Relaxation rate of a birth–death process with saturating self-activation

A count n = 0, 1, 2, … rises by one at rate b(n) = 12 + 0.5n/(n + 6) (inflow + saturating self-activation) and falls by one at rate d(n) = 0.5n(n + 1) + min(n, 1) (recombination with an excess partner + service). Bound the generator's gap Δ, with no cut-off on n.

Bounds are rounded outwards (lower ones down, upper ones up), and the constant B in Hardy's inequality is rounded up. Percentages come from the printed bounds.

For any observable f, the differences f(n+1) − f(n) decay under a tridiagonal matrix whose row n is −d(n), a(n) = b(n) + d(n+1), −b(n+1). Constants drop out, so its lowest level is Δ. A positive trial vector with successive ratios v(n) gives Chen's Barta-type bound Δ ≥ inf κ(n), κ = a(n) − d(n)/v(n−1) − b(n+1)v(n).
With v = 1, κ = (n³ + 14n² + 55n + 39)/[(n + 6)(n + 7)] for n ≥ 1, and runs 27/14, 109/56, 71/24, 119/30, 4.97, 263/44, …. Its least value is at n = 0, so Δ ≥ 27/14.

From π(n+1)/π(n) = b(n)/d(n+1), the equilibrium π runs 0.0071, 0.042, 0.128, 0.222, 0.246, 0.187, 0.104, 0.044, 0.015, 0.0039, …, with median 4. Hardy's inequality gives Δ ≥ 1/(4B), where B is the largest product of a tail's probability and the resistance Σ1/(πb) between it and the median. From the unrounded π, the largest on each side are 0.1777 × 1.014 for n ≤ 2 and 0.1675 × 0.7706 for n ≥ 6. So Δ ≥ 1/(4 × 0.181) ≥ 1.38.

To force κ ≥ x, take p(n) = b(n+1)v(n) from the pivots p(n) = a(n) − x − b(n)d(n)/p(n−1):
n | b | d | a | p at x = 4.3, rounded down | at 4.5, up
0 | 12 | 0 | 14 | 9.7 | 9.5
1 | 169/14 | 2 | 225/14 | 9.28 | 9.04
2 | 12.125 | 4 | 19.125 | 9.59 | 9.26
3 | 73/6 | 7 | 139/6 | 9.98 | 9.47
4 | 12.2 | 11 | 28.2 | 10.4 | 9.53
5 | 269/22 | 16 | 753/22 | 11.1 | 9.2
6 | 12.25 | 22 | 41.25 | 12.6 | 7.46
7 | 319/26 | 29 | 1281/26 | – | −2.92
As p(6) ≥ b(7), continue with v = 1. Then κ(7 + j) − 4.3 ≥ (10j³ + 307j² + 2819j + 6704)/[10(j + 13)(j + 14)] ≥ 0, so Δ ≥ 4.3. The pivot −2.92 shows that a finite block has a level at or below 4.5, so Δ ≤ 4.5.

The same two tests, with x optimized:
pivots kept | tail v | Δ ≥ | Δ ≤ | width over the best upper bound | seconds
2 | 1 | 1.94 | 10.1 | 185% | 0.1
4 | 1 | 3.33 | 6.47 | 71% | 0.1
6 | 1 | 4.17 | 4.96 | 18% | 0.1
7 | 1 | 4.334 | 4.64 | 6.9% | 0.1
9 | 1 | 4.4061 | 4.431 | 0.56% | 0.1
11 | 1 | 4.41049 | 4.41140 | 0.021% | 0.1
13 | 1 | 4.41062 | 4.41064 | <0.001% | 0.1

So 4.41062 ≤ Δ ≤ 4.41064, a width of under 0.001% of the upper bound. Hardy reaches 31% of that bound, and v = 1 reaches 44%. The test function n has ⟨b⟩/Var n ≈ 12.2/2.60, about 1.06 times that bound (uncertified).